Ground-state phase diagram of the Ising model on the chain

The infinite chain has a site at every integer x, and R is the distance between two sites. Each site has a spin σ = ±1, and H = Σ J σᵢσⱼ − Σ h σᵢ, counting each pair once, with couplings labelled by symmetry class.

class | R² | example | pairs per site
1 | 1 | 0 to 1 | 1
3 | 9 | 0 to 3 | 1
4 | 16 | −3 to 1 | 1

Bound the ground-state energy per site, E₀, for all real J₁, J₃, J₄ and h.

With spatial averages M = ⟨σ⟩ and C = ⟨σᵢσⱼ⟩, the energy per site is E = −hM + J₁C₁ + J₃C₃ + J₄C₄. An inequality that holds in every state of a small cluster can be averaged over all the cluster's symmetry images. That makes it a linear constraint on these moments in any configuration, periodic or not. Below, a, b, c, … are the values on a cluster's sites, in order, and brackets give the classes of their pairs. A star marks the image under reversal of all spins.

On the pair a at −3, b at 1 [in class 4], L₁ = ⟨(1−a)(1−b)⟩ = 1 − 2M + C₄ ≥ 0.
On the pair 0, 3 [in class 3], L₂ = ⟨(1−a)(1−b)⟩ = 1 − 2M + C₃ ≥ 0.
On the pair 0, 1 [in class 1], L₃ = ⟨(1−a)(1−b)⟩ = 1 − 2M + C₁ ≥ 0.
On the straight row a at −3, b at 0, c at 1 [bc in class 1; ab in 3; ac in 4], ⟨(a−b+c)²⟩ = 3 − 2C₁ − 2C₃ + 2C₄ ≥ 1, as the sum is odd, so L₄ = 1 − C₁ − C₃ + C₄ ≥ 0.
On the sites of L₄, (a+b−c)² ≥ 1 gives L₅ = 1 − C₁ + C₃ − C₄ ≥ 0.
On the sites of L₄, (b+c−a)² ≥ 1 gives L₆ = 1 + C₁ − C₃ − C₄ ≥ 0.
On the sites of L₄, (a+b+c)² ≥ 1 gives L₇ = 1 + C₁ + C₃ + C₄ ≥ 0.
On the straight row a at 2, b at 1, c at 0, d at −1 [ab, bc, cd in 1; da in 3], one of a = b, b = c, c = d, d ≠ a must fail. Their failure rates obey 3(1 − C₁)/2 + (1 + C₃)/2 ≥ 1, or L₈ = 2 − 3C₁ + C₃ ≥ 0.
On the straight row a at 2, b at −1, c at 0, d at 1 [bc, cd, da in 1; ab in 3], one of a = b, b ≠ c, c ≠ d, d ≠ a must fail. Their failure rates obey (1 − C₃)/2 + 3(1 + C₁)/2 ≥ 1, or L₉ = 2 + 3C₁ − C₃ ≥ 0.
On the straight row a at −2, b at −1, c at 0, d at 1, e at 2, f at 3, g at 4, add these lines, whose means follow the arrows:
  −2(a + d + g) − 5(c + e) − 6(b + f) → −28M
  4(bc + ef) + 2(ab + fg) + cd + de → 14C₁
  6(be + cf) + 2(ad + dg) → 16C₃
  6bf + 3(ae + cg) → 12C₄
  2ce − (ac + eg) → 0, in a further class 2, with R² = 4
Over 2⁷ states the least sum is −18, so L₁₀ = 9 − 14M + 7C₁ + 8C₃ + 6C₄ ≥ 0.

These and their starred images enclose a polytope with 14 vertices, listed here up to reversal. As E is linear, its least value at a vertex bounds E₀ from below.

vertex | k with Lₖ = 0 | M | C₁ | C₃ | C₄ | E
I | 1, 2, 3, 4, 5, 6, 8 | 1 | 1 | 1 | 1 | J₁ + J₃ + J₄ − h
II | 2, 2*, 3, 3*, 5, 6, 7, 9, 10, 10* | 0 | −1 | −1 | 1 | J₄ − J₁ − J₃
III | 1, 3, 4, 6, 9 | 1/3 | −1/3 | 1 | −1/3 | (3J₃ − J₁ − J₄ − h)/3
IV | 1, 3, 7, 9, 10 | 1/5 | −3/5 | 1/5 | −3/5 | (J₃ − 3J₁ − 3J₄ − h)/5
V | 2, 2*, 5, 7, 8 | 0 | 1/3 | −1 | −1/3 | (J₁ − 3J₃ − J₄)/3
VI | 1, 2, 3, 10 | 3/7 | −1/7 | −1/7 | −1/7 | (−J₁ − J₃ − J₄ − 3h)/7
VII | 1, 2, 7, 8, 10 | 1/7 | 3/7 | −5/7 | −5/7 | (3J₁ − 5J₃ − 5J₄ − h)/7
VIII | 1, 1*, 4, 7, 8 | 0 | 1/2 | −1/2 | −1 | (J₁ − J₃ − 2J₄)/2
IX | 1, 1*, 4, 7, 9 | 0 | −1/2 | 1/2 | −1 | (J₃ − J₁ − 2J₄)/2

Periodic structures realize these:
I: σ = +1 everywhere.
II: σ = −1 only where x ≡ 0 mod 2 (2-site cell).
III: σ = −1 only where x ≡ 0 mod 3 (3-site cell).
IV: σ = −1 only where x ≡ 0, 2 mod 5 (5-site cell).
V: σ = −1 only where x ≡ 0, 1, 2 mod 6 (6-site cell).
VI: σ = −1 only where x ≡ 0, 2 mod 7 (7-site cell).
VII: σ = −1 only where x ≡ 0, 1, 2 mod 7 (7-site cell).
VIII: σ = −1 only where x ≡ 0, 1, 2, 3 mod 8 (8-site cell).
IX: σ = −1 only where x ≡ 0, 1, 3, 6 mod 8 (8-site cell).

As all 14 are realized, the bound is always exact. A realized vertex is a ground state wherever no adjacent vertex (in brackets) is lower, for example:
VII: 2J₁ + 6J₃ + 6J₄ ≥ 3h (I), 12J₄ + h ≥ 10J₁ + 2J₃ (II), 16J₃ + 2J₄ ≥ 18J₁ + h (IV), 8J₄ + 3h ≥ 2J₁ + 6J₃ (V), 2J₃ + 2J₄ ≥ 2J₁ + h (VI), J₁ + 3J₃ + 2h ≥ 4J₄ (VIII).
VIII: J₁ + 3J₃ + 4J₄ ≥ 2h (I), J₁ + 3J₃ + 4J₄ + 2h ≥ 0 (I*), 4J₄ ≥ J₁ + 3J₃ + 2h (VII), 4J₄ + 2h ≥ J₁ + 3J₃ (VII*), J₃ ≥ J₁ (IX).
IX: J₁ + 3J₃ + 4J₄ ≥ 2h (III), J₁ + 3J₃ + 4J₄ + 2h ≥ 0 (III*), 4J₄ ≥ J₁ + 3J₃ + 2h (IV), 4J₄ + 2h ≥ J₁ + 3J₃ (IV*), J₁ ≥ J₃ (VIII).

The last table starts from the box in which each moment has its own range, and admits the Lₖ by cluster size. It counts the region's vertices and those that a structure realizes. The searches whose results were kept took 0.06 s, with candidate clusters and inequalities already listed.

inequalities | vertices | realized | relative volume
none | 16 | 2 | 10.1
up to 2 sites | 9 | 3 | 2.54
up to 3 sites | 7 | 3 | 1.13
up to 4 sites | 14 | 12 | 1.01
up to 7 sites | 14 | 14 | 1.00